Contact forces on a line: energy bounds for ABC with masses 4 : 1 : 1

Particles on a continuous line, at zero total momentum, have H = Σpᵢ²/2mᵢ − Σgᵢⱼ δ(xᵢ − xⱼ), with ħ = 1, masses m_A = 4, m_B = 1 and m_C = 1, and couplings g_AC = 0, g_BC = 3 and g_AB = 1, 2 or 5. Bound the bottom E of the spectrum of ABC, and test its stability.

Bounds given as decimals are rounded outwards (lower ones down, upper ones up), and decimal values of ε down. Percentages come from the printed numbers.

Pairs. If the kinetic energy is shared out as Σaᵢⱼpᵢⱼ², with pᵢⱼ conjugate to xᵢ − xⱼ, each attractive pair contributes at least −g²/4a. With μ the reduced mass, the naive a = 1/(4μ) drops the pairs' overall motion, and Hall and Post's a = (mᵢ + mⱼ)/(2μΣm) does not. Their optimized version also mixes spectators' momenta into each pᵢⱼ (particles are numbered alphabetically). Percentages are gaps to the best upper bound, relative to its size.
For g_AB = 1, the attractive pairs AB and BC get a = (5/16, 1/2) and E ≥ −4/5 − 9/2 = −53/10 (91%), or a = (25/48, 1/3) and E ≥ −12/25 − 27/4 ≥ −7.230 (161%). With p₁₂ = (p₁ − p₂)/2 − (19/66)p₃ and p₂₃ = (p₂ − p₃)/2 + (3/34)p₁, the shares can be a = (0.4580, 0.9792), rounded down, and E ≥ −2.844 (2.5%).
For g_AB = 2, the attractive pairs AB and BC get a = (5/16, 1/2) and E ≥ −16/5 − 9/2 = −77/10 (86%), or a = (25/48, 1/3) and E ≥ −48/25 − 27/4 ≥ −8.670 (109%). With p₁₂ = (p₁ − p₂)/2 − (3/32)p₃ and p₂₃ = (p₂ − p₃)/2 + (4/21)p₁, the shares can be a = (0.5375, 0.9108), rounded down, and E ≥ −4.331 (4.5%).
For g_AB = 5, the attractive pairs AB and BC get a = (5/16, 1/2) and E ≥ −20 − 9/2 = −49/2 (90%), or a = (25/48, 1/3) and E ≥ −12 − 27/4 = −75/4 (45%). With p₁₂ = (p₁ − p₂)/2 + (3/22)p₃ and p₂₃ = (p₂ − p₃)/2 + (65/186)p₁, the shares can be a = (0.6079, 0.7524), rounded down, and E ≥ −13.28 (2.9%).

Orderings. Cut space into the orderings of the particles, and split each contact's g into shares y and y′ for the two orderings that meet there. In one ordering, give the particles numbers u that step up by y from left to right. Completing the squares |∂ᵢΨ + 2mᵢuᵢΨ|², with Σmu shifted to 0, absorbs those shares and leaves the energy ε = −2[Σmu² − (Σmu)²/Σm], so E ≥ min ε. One choice is y = g/2. Another is Barta's, 2mᵢuᵢ = −∂ᵢ ln ψ for ψ = exp(−Σκᵢⱼ|xᵢ − xⱼ|) with κ = μg, and then ε is ψ's local energy. Mirror images are counted together.
For g_AB = 1, κ = 4/5 (AB), 0 (AC) and 3/2 (BC).
ordering | ε for y = g/2 | 2mu from ψ | its ε
ABC | −77/12 | −4/5, −7/10, 3/2 | −29/20
ACB | −15/4 | −4/5, −3/2, 23/10 | −77/20
BAC | −5/12 | −23/10, 4/5, 3/2 | −77/20
Halving is limited by ABC, where u = (0, 1/2, 2) and E ≥ −2[17/4 − (5/2)²/6] = −77/12 (131%). Barta's choice is limited by ACB, and gives E ≥ −77/20 (39%).
For g_AB = 2, κ = 8/5 (AB), 0 (AC) and 3/2 (BC).
ordering | ε for y = g/2 | 2mu from ψ | its ε
ABC | −125/12 | −8/5, 1/10, 3/2 | −29/20
ACB | −15/4 | −8/5, −3/2, 31/10 | −25/4
BAC | −5/3 | −31/10, 8/5, 3/2 | −25/4
Halving is limited by ABC, where u = (0, 1, 5/2) and E ≥ −2[29/4 − (7/2)²/6] = −125/12 (151%). Barta's choice is limited by ACB, and gives E ≥ −25/4 (51%).
For g_AB = 5, κ = 4 (AB), 0 (AC) and 3/2 (BC).
ordering | ε for y = g/2 | 2mu from ψ | its ε
ABC | −365/12 | −4, 5/2, 3/2 | −25/4
ACB | −15/4 | −4, −3/2, 11/2 | −73/4
BAC | −125/12 | −11/2, 4, 3/2 | −73/4
Halving is limited by ABC, where u = (0, 5/2, 4) and E ≥ −2[89/4 − (13/2)²/6] = −365/12 (136%). Barta's choice is limited by ACB, and gives E ≥ −73/4 (41%).

Best shares. Maximizing min ε, with y + y′ ≥ g at each contact, is a convex problem, whose solution is rounded here. The last column compares its multipliers with the orderings' probabilities in the best one-term trial state, each rounded so that they add up to 1. For g_AB = 1:
ordering | y | ε | probability
ABC | −0.12, 1.4 | −2.858 | 0.353 / 0.420
ACB | −0.49, 1.6 | −2.817 | 0.378 / 0.360
BAC | 1.12, 0.49 | −2.857 | 0.269 / 0.220
So E ≥ −2.858, and with six decimals in y, E ≥ −2.842 (2.5%, 0.05 s).
For g_AB = 2:
ordering | y | ε | probability
ABC | 0.53, 1.1 | −4.321 | 0.323 / 0.418
ACB | −0.43, 1.9 | −4.332 | 0.317 / 0.284
BAC | 1.47, 0.43 | −4.332 | 0.360 / 0.298
So E ≥ −4.332, and with six decimals in y, E ≥ −4.328 (4.4%, 0.01 s).
For g_AB = 5:
ordering | y | ε | probability
ABC | 2.28, −0.09 | −13.33 | 0.346 / 0.424
ACB | −0.37, 3.09 | −13.23 | 0.213 / 0.169
BAC | 2.72, 0.37 | −13.23 | 0.441 / 0.407
So E ≥ −13.33, and with six decimals in y, E ≥ −13.27 (2.9%, 0.02 s).

Upper bounds. The state exp(−Σ c × gap between neighbours) is continuous if each rate c depends only on the two groups that the gap separates, and an ordering then has weight Π1/c, as does its mirror image.
For g_AB = 1, ψ has c = 4/5 (A|BC), 23/10 (B|AC) and 3/2 (C|AB), and the weighted mean of its ε gives E ≤ −53/20. Rates (1.1, 2.1, 1.8) give −2.740, and a sum of six such terms gives −2.774 (0.8 s).
For g_AB = 2, ψ has c = 8/5 (A|BC), 31/10 (B|AC) and 3/2 (C|AB), and the weighted mean of its ε gives E ≤ −77/20. Rates (2, 2.8, 1.9) give −4.058, and a sum of six such terms gives −4.144 (1.3 s).
For g_AB = 5, ψ has c = 4 (A|BC), 11/2 (B|AC) and 3/2 (C|AB), and the weighted mean of its ε gives E ≤ −49/4. Rates (4.8, 5, 2) give −12.72, and a sum of six such terms gives −12.90 (1 s).

Result. The same method bounds the fragments, whose energies are the break-up thresholds. For g_AB = 1, −2.842 ≤ E ≤ −2.774. The thresholds obey E(BC) ≥ −9/4, E(AB) ≥ −2/5 and E(AC) ≥ 0, so ABC is stable by at least 0.52. For g_AB = 2, −4.328 ≤ E ≤ −4.144. The thresholds obey E(BC) ≥ −9/4, E(AB) ≥ −8/5 and E(AC) ≥ 0, so ABC is stable by at least 1.8. For g_AB = 5, −13.27 ≤ E ≤ −12.90. The thresholds obey E(AB) ≥ −10, E(BC) ≥ −9/4 and E(AC) ≥ 0, so ABC is stable by at least 2.9.